A one-dimensional mixture of two Bose gases and three Fermi gases with contact repulsion

Spinless particles fill an infinite line, with ħ = 1, total density 1 and pair potentials λc δ(x − x′). We bound the ground-state energy per particle, E, at λ = 0.02, 0.1, 1 and 2.

Species | Density | Mass | c with A | c with B | c with C | c with D | c with E
A (boson) | 0.4 | 1 | 6 | 2 | 0 | 4 | 4
B (boson) | 0.1 | 1 | 2 | 2 | 4 | 1 | 2
C (fermion) | 0.1 | 1 | 0 | 4 | – | 4 | 0
D (fermion) | 0.2 | 1 | 4 | 1 | 4 | – | 4
E (fermion) | 0.2 | 1 | 4 | 2 | 0 | 4 | –

Bounds on E and e(γ) are rounded outwards (lower ones down, upper ones up). Gaps come from the printed numbers.

A Lieb–Liniger gas of density n, inverse mass μ and coupling g has the energy density μn³e(γ)/2, with γ = g/(μn). Here e rises from γ at weak coupling to π²/3, and is enclosed from its integral equation, at the unrounded γ. The lowest state of any symmetry is bosonic, so this is a lower bound for any set of species that share μ and g. Split H into such pieces, where the μ's of those that hold a species add to at most its 1/mass, and the g's of those that hold a pair to at most its λc. The pieces' energies add to a lower bound. Like fermions never meet, so their coupling counts as ∞.

λ | Piece | n | μ | g | γ | e(γ) ≥ | Energy
0.02 | ABDE | 0.9 | 0.038 | 0.02 | 0.585 | 0.4168 | 0.00577
0.02 | ADE | 0.8 | 0.097 | 0.06 | 0.773 | 0.5227 | 0.01298
0.02 | AB | 0.5 | 0.48 | 0.02 | 0.0833 | 0.07357 | 0.00221
0.02 | CD | 0.3 | 0.044 | 0.08 | 6.06 | 1.926 | 0.00114
0.02 | A | 0.4 | 0.385 | 0.02 | 0.130 | 0.1110 | 0.00137
0.02 | C | 0.1 | 0.956 | ∞ | ∞ | 3.289 | 0.00157
0.02 | D | 0.2 | 0.821 | ∞ | ∞ | 3.289 | 0.01080
0.02 | E | 0.2 | 0.865 | ∞ | ∞ | 3.289 | 0.01138
So E ≥ 0.0472. Unused coupling: BC 0.08, BE 0.02.
0.1 | ABDE | 0.9 | 0.16 | 0.1 | 0.694 | 0.4796 | 0.0280
0.1 | ADE | 0.8 | 0.42 | 0.3 | 0.893 | 0.5855 | 0.0630
0.1 | AB | 0.5 | 0.24 | 0.1 | 0.833 | 0.5547 | 0.0083
0.1 | CD | 0.3 | 0.22 | 0.4 | 6.06 | 1.926 | 0.0057
0.1 | A | 0.4 | 0.18 | 0.1 | 1.39 | 0.8161 | 0.0047
0.1 | C | 0.1 | 0.78 | ∞ | ∞ | 3.289 | 0.0013
0.1 | D | 0.2 | 0.2 | ∞ | ∞ | 3.289 | 0.0026
0.1 | E | 0.2 | 0.42 | ∞ | ∞ | 3.289 | 0.0055
So E ≥ 0.119. Unused coupling: BC 0.4, BE 0.1.
1 | ABDE | 0.9 | 0.3 | 1 | 3.70 | 1.521 | 0.1663
1 | ADE | 0.8 | 0.7 | 3 | 5.36 | 1.825 | 0.3270
1 | BC | 0.2 | 0.7 | 1 | 7.14 | 2.058 | 0.0058
1 | C | 0.1 | 0.3 | ∞ | ∞ | 3.289 | 0.0005
So E ≥ 0.499. Unused coupling: AA 2, AB 1, BC 3, BE 1, CD 4.
2 | ABDE | 0.9 | 0.33 | 2 | 6.73 | 2.011 | 0.2419
2 | ADE | 0.8 | 0.666 | 6 | 11.3 | 2.392 | 0.4078
2 | BC | 0.2 | 0.666 | 2 | 15.0 | 2.572 | 0.0069
2 | A | 0.4 | 0.004 | 4 | 2500 | 3.284 | 0.0004
2 | C | 0.1 | 0.334 | ∞ | ∞ | 3.289 | 0.0005
2 | D | 0.2 | 0.004 | ∞ | ∞ | 3.289 | 0.0001
2 | E | 0.2 | 0.004 | ∞ | ∞ | 3.289 | 0.0001
So E ≥ 0.657. Unused coupling: AB 2, BC 6, BE 2, CD 8.

From above, a group of species shares one Lieb–Liniger wavefunction, with μ averaged over its particles and g over its pairs. Groups that overlap are independent, and add the mean field λc n n′ for each two of their species. Separate domains divide the line; n is then the density inside one, and its energy is weighted by its share.

λ | Group | Domain (share) | n | μ | g | γ | e(γ) ≤ | Energy
0.02 | A | 1 (1) | 0.4 | 1 | 0.12 | 0.300 | 0.2361 | 0.00756
0.02 | B | 1 (1) | 0.1 | 1 | 0.04 | 0.400 | 0.3030 | 0.00015
0.02 | C | 1 (1) | 0.1 | 1 | ∞ | ∞ | 3.290 | 0.00165
0.02 | D | 1 (1) | 0.2 | 1 | ∞ | ∞ | 3.290 | 0.01316
0.02 | E | 1 (1) | 0.2 | 1 | ∞ | ∞ | 3.290 | 0.01316
Mean field adds 0.02120, so E ≤ 0.0569.
0.1 | A | 1 (1) | 0.4 | 1 | 0.6 | 1.50 | 0.8624 | 0.0276
0.1 | B | 1 (1) | 0.1 | 1 | 0.2 | 2.00 | 1.051 | 0.0005
0.1 | C | 1 (1) | 0.1 | 1 | ∞ | ∞ | 3.290 | 0.0016
0.1 | D | 1 (1) | 0.2 | 1 | ∞ | ∞ | 3.290 | 0.0132
0.1 | E | 1 (1) | 0.2 | 1 | ∞ | ∞ | 3.290 | 0.0132
Mean field adds 0.1060, so E ≤ 0.163.
1 | A | 1 (0.43) | 40/43 | 1 | 6 | 6.45 | 1.978 | 0.3423
1 | C | 1 (0.43) | 10/43 | 1 | ∞ | ∞ | 3.290 | 0.0089
1 | B | 2 (0.3) | 1/3 | 1 | 2 | 6.00 | 1.919 | 0.0107
1 | D | 2 (0.3) | 2/3 | 1 | ∞ | ∞ | 3.290 | 0.1462
1 | E | 3 (0.27) | 20/27 | 1 | ∞ | ∞ | 3.290 | 0.1805
Mean field adds 0.0667, so E ≤ 0.756.
2 | A | 1 (0.45) | 8/9 | 1 | 12 | 13.5 | 2.510 | 0.3966
2 | C | 1 (0.45) | 2/9 | 1 | ∞ | ∞ | 3.290 | 0.0081
2 | B | 2 (0.29) | 10/29 | 1 | 4 | 11.6 | 2.413 | 0.0143
2 | D | 2 (0.29) | 20/29 | 1 | ∞ | ∞ | 3.290 | 0.1565
2 | E | 3 (0.26) | 10/13 | 1 | ∞ | ∞ | 3.290 | 0.1947
Mean field adds 0.1379, so E ≤ 0.909.

Method | λ = 0.02 | λ = 0.1 | λ = 1 | λ = 2
E ≥, pieces of one species (0.04 s per λ) | 0.0356 | 0.056 | 0.111 | 0.122
E ≥, pieces of up to two species (0.1 s) | 0.0415 | 0.093 | 0.301 | 0.352
E ≥, pieces of up to three species (0.2 s) | 0.0467 | 0.117 | 0.466 | 0.602
E ≥, pieces of up to four species (0.3 s) | 0.0472 | 0.119 | 0.499 | 0.657
E ≥, pieces of up to five species (0.2 s) | 0.0472 | 0.119 | 0.499 | 0.657
E ≤, all independent | 0.0569 | 0.163 | 1.172 | 2.243
E ≤, one group | 1.6450 | 1.645 | 1.645 | 1.645
E ≤, all apart | 0.3616 | 0.566 | 1.166 | 1.345
E ≤, best grouping | 0.0569 | 0.163 | 0.756 | 0.909
best gap/upper bound | 17% | 27% | 34% | 28%